Bounds on the spin states of ions of spin 1 and 3/2 joined by a ligand at 120°

The cluster has seven orbitals and nine electrons, with model parameters in eV:
- ion A: orbitals d₁ and d₂ at ε = −3; U = 3, J = 0.5
- ligand L: orbitals x and y at ε = −6; U = 3, J = 0.6
- ion B: orbitals d₁, d₂ and d₃ at ε = −5; U = 3, J = 0.5
Each atom has Σ εᵢnᵢ + U Σ nᵢ↑nᵢ↓, plus Kanamori's (U − 5J/2)nᵢnⱼ − 2J Sᵢ·Sⱼ + J(c†ᵢ↑c†ᵢ↓cⱼ↓cⱼ↑ + h.c.) for each pair of its orbitals. The hopping −t Σσ (c†ᵢσ cⱼσ + h.c.) has t = 1.3 for A(d₁)–L(x); t = −1.3 for B(d₁)–L(x); t = 0.75 for A(d₁)–L(y) and B(d₁)–L(y).

E(S) is this finite model's lowest energy with total spin S, measured from −27 eV, the rounded minimum without hopping. Which spin is lowest, and how much of the Hilbert space does a proof need?

Bounds are rounded outwards (lower ones down, upper ones up, after a tiny safety margin that can shift even round values). Unless stated otherwise, differences and percentages come from the printed numbers.

Write n(s) for an atom with n electrons and spin s. The atomic multiplets used below are
- A: 1(1/2) at −3; 2(1) at −4.5; 2(0) at −3.5; 3(1/2) at −2.5
- L: 2(1) at −10.8; 2(0) at −9.6 and −8.4; 3(1/2) at −12; 4(0) at −12
- B: 2(1) at −8.5; 3(3/2) at −10.5; 3(1/2) at −9; 4(1) at −8.5; 4(0) at −7.5

Sort the states of spin S into classes by the multiplet on each atom. If a state's parts have lengths xₖ, then ⟨H⟩ ≥ Σ fₖxₖ² − 2Σ τₖₗxₖxₗ, where fₖ is class k's atomic energy and τₖₗ, for l < k, is the norm of the hopping between two classes. So this comparison matrix's lowest eigenvalue bounds E(S) from below. H also conserves the parity of the electron count in each of {A(d₁), L(x), L(y), B(d₁)}, A(d₂), B(d₂) and B(d₃), so each parity sector can have its own matrix, and E(S) is at least the least of their bounds. Numerically a lowest state lies in (even, odd, odd, odd) for S = 1/2, 3/2 and 5/2. There the matrix has 19 classes for S = 1/2, 14 classes for S = 3/2 and four classes for S = 5/2, of which the table lists the main ones.

class | A L B | f | τ to earlier rows, S = 1/2 | τ to earlier rows, S = 3/2 | τ to earlier rows, S = 5/2 | x² at the bound, S = 1/2 | true weight
1 | 2(1) 4(0) 3(3/2) | 0 | – | – | – | 0.197 | 0.591
2 | 2(0) 4(0) 3(3/2) | 1 | no such state | – | no such state | – | –
3 | 2(1) 4(0) 3(1/2) | 1.5 | – | – | no such state | 0.119 | 0.0005
4 | 2(1) 3(1/2) 4(1) | 2 | 1.50 to 1, 1.50 to 3 | 1.50 to 1, 1.50 to 3 | 1.50 to 1 | 0.223 | 0.180
5 | 3(1/2) 3(1/2) 3(3/2) | 2 | 1.50 to 1 | 1.50 to 1, 1.50 to 2 | 1.50 to 1 | 0.098 | 0.174
6 | 2(0) 4(0) 3(1/2) | 2.5 | – | no such state | no such state | 0.028 | 0.0004
7 | 2(0) 3(1/2) 4(1) | 3 | 1.50 to 6 | 1.50 to 2 | no such state | 0.027 | 0.003
8 | 2(1) 3(1/2) 4(0) | 3 | 1.50 to 3 | 1.50 to 3 | no such state | 0.023 | <10⁻⁵
9 | 1(1/2) 4(0) 4(1) | 3.5 | 1.84 to 4, 1.06 to 7 | 1.84 to 4, 1.06 to 7 | no such state | 0.029 | 0.010
10 | 3(1/2) 3(1/2) 3(1/2) | 3.5 | 1.50 to 3, 1.50 to 6 | 1.50 to 3 | no such state | 0.111 | 0.002
11 | 3(1/2) 4(0) 2(1) | 4 | 1.73 to 5, 1.23 to 10 | 1.73 to 5, 1.23 to 10 | no such state | 0.021 | 0.008
12 | 3(1/2) 2(1) 4(1) | 5.2 | 1.50 to 4, 0.867 to 5, 1.30 to 7, 1.50 to 10 | 1.50 to 4, 1.50 to 5, 1.30 to 7, 1.23 to 10 | 1.50 to 4, 1.50 to 5 | 0.047 | 0.007
13 | 3(1/2) 2(0) 4(1) | 6.4 | 1.30 to 4, 1.23 to 5, 0.750 to 7, 0.867 to 10 | 1.30 to 4, 1.23 to 5, 0.750 to 7, 0.867 to 10 | no such state | 0.024 | 0.018
14 | 3(1/2) 2(0) 4(1) | 7.6 | 1.30 to 4, 1.23 to 5, 0.750 to 7, 0.867 to 10 | 1.30 to 4, 1.23 to 5, 0.750 to 7, 0.867 to 10 | no such state | 0.019 | 0.006
the rest | … | … | … | … | … | 0.034 | <0.0001

With their entries unrounded, the whole matrices' lowest eigenvalues are at least −2.659, −2.732 and −1.559. Next, keep all states below a cut in f. Alone they give an upper bound. Keeping their coupling to the rest, whose own block is replaced by floors from its comparison matrix, gives a lower bound. For S = 1/2 the cuts keep 1, 35, 221 and 392 of 490 states. The last row is a verified diagonalization, and the others took 1.9 s in all.

method | E(1/2) | E(3/2) | E(5/2)
classes by charge alone | ≥ −3.241 | ≥ −3.224 | ≥ −1.653
classes by multiplet | ≥ −4.075 | ≥ −3.658 | ≥ −1.653
classes by multiplet and parity | ≥ −2.659 | ≥ −2.732 | ≥ −1.559
cut at 1 eV | [−2.659, 0.001] | [−2.732, 0.001] | [−1.559, 0.001]
cut at 3 eV | [−2.659, −1.346] | [−2.352, −1.346] | [−1.511, −1.346]
cut at 6 eV | [−1.627, −1.453] | [−1.591, −1.476] | [−1.511, −1.510]
cut at 10 eV | [−1.627, −1.626] | [−1.591, −1.590] | [−1.511, −1.510]
all states | [−1.6267, −1.6266] | [−1.5901, −1.5900] | [−1.5107, −1.5106]

For S = 1/2 the multiplet bound in the sector shown misses the last row's upper end by 1.0324 eV, or 63% of |E(1/2)|, which measures the gain from hopping. Making the true state's couplings between classes all negative accounts for 1% of the unrounded slack; that part is interference around loops of classes. Finer classes needn't help: for S = 1/2 and 3/2, splitting the charge classes by multiplet lowers the bound. The ground state is a doublet, and the quartet is 36.5 to 36.7 meV higher. Given its upper bound, the rows down to the cut at 6 eV already exclude the other spins shown. Comparing the bounds by multiplet and parity with each other would wrongly favour S = 3/2. Successive intervals from S = 1/2 are in the ratio 1 : 2.17, where a Heisenberg coupling gives 1 : 5/3 and pure double exchange gives equal ones.

With every hopping scaled, the bound by multiplet and parity and a numerical eigenvector give these brackets.

factor | E(1/2) | E(3/2) | E(5/2) | width/|E(1/2)|
0.25 | [−0.1445, −0.1357] | [−0.151, −0.135] | [−0.13521, −0.13442] | 6.5%
0.5 | [−0.621, −0.497] | [−0.687, −0.492] | [−0.4912, −0.4830] | 25%
1.5 | [−5.655, −3.052] | [−5.209, −3.233] | [−2.836, −2.734] | 85%
2 | [−8.981, −5.458] | [−7.801, −5.266] | [−4.204, −4.044] | 65%